The critical coupling of a well with an algebraic tail in two dimensions

(a) A particle in two dimensions has H = p² − λv, with ħ = 1, v = y³(1 + y) and y = 1/(1 + r²). Enclose the coupling λ₁ above which it has a negative level with angular momentum ℓ = 2.
(b) As in (a), with v = y³(1 + 3y).

Bounds are rounded outwards (lower ones down, upper ones up). Gaps and percentages come from the rounded numbers as printed.

(a) Writing ψ = r²e^(2iθ)f(r) makes f a radial function in 6 dimensions, with ∇²f = f″ + 5f′/r and weight r⁵. Below, f, g, h and both sides of the rule for −∇² carry an unwritten factor y², which gives the zero-energy decay. Let G invert f ↦ −∇²f; here −∇² takes yⁿ to (4n + 8)[(n + 3)yⁿ⁺² − nyⁿ⁺¹]. Then 1/λ₁ is the top eigenvalue of the positive Birman–Schwinger operator K = Gv. The trace of K is ∫rv dr/4 = 5/48, so λ₁ ≥ 48/5 = 9.6.

For f > 0 and g = Kf, −∇²g = vf, so Barta's inequality and the Rayleigh quotient of g give inf f/g ≤ λ₁ ≤ ∫vfg/∫vg². Integrals use ∫yⁿ⁺¹/∫yⁿ = (n + 1)/(n + 4) with that factor squared and the weight, in units of ∫y².

With f = 1, vf = y³ + y⁴ and g = (1/480)h, where h = 7 + 14y + 6y².
  (7 + 14y + 6y²)(f/g − 160/9) = 3200/9 − 2240y/9 − 320y²/3 = (1 − y)(3200/9 + 320y/3) ≥ 0
  ∫vfh = 7/2 + 6 + 25/7 + 5/7 = 193/14
  ∫vh² = 49/2 + 70 + 85 + 160/3 + 17 + 24/11 = 16633/66
So λ₁ ≥ 160/9 > 17.7 and λ₁ ≤ 480·(193/14)/(16633/66) < 26.3.

So 17.7 ≤ λ₁ ≤ 26.3, a gap of 34% of λ₁ itself. Numerically (uncertified) λ₁ ≈ 25.49. On the same scale the lower bounds 9.6 and 17.7 miss it by 62% and 31%, and the upper by 3.2%.

(b) The trace of K is ∫rv dr/4 = 3/16, so λ₁ ≥ 16/3 > 5.33.

With f = 1, vf = y³ + 3y⁴ and g = (1/480)h, where h = 11 + 22y + 18y².
  (11 + 22y + 18y²)(f/g − 47/5) = 1883/5 − 1034y/5 − 846y²/5 = (1 − y)(376 + 846y/5) + 3/5 ≥ 0
  ∫vfh = 11/2 + 110/7 + 15 + 45/7 = 597/14
  ∫vh² = 121/2 + 242 + 2915/7 + 2860/7 + 225 + 648/11 = 31051/22
So λ₁ ≥ 47/5 = 9.4 and λ₁ ≤ 480·(597/14)/(31051/22) < 14.51.

So 9.40 ≤ λ₁ ≤ 14.51, a gap of 37% of λ₁ itself. Numerically (uncertified) λ₁ ≈ 13.990. On the same scale the lower bounds 5.33 and 9.40 miss it by 62% and 33%, and the upper by 3.7%.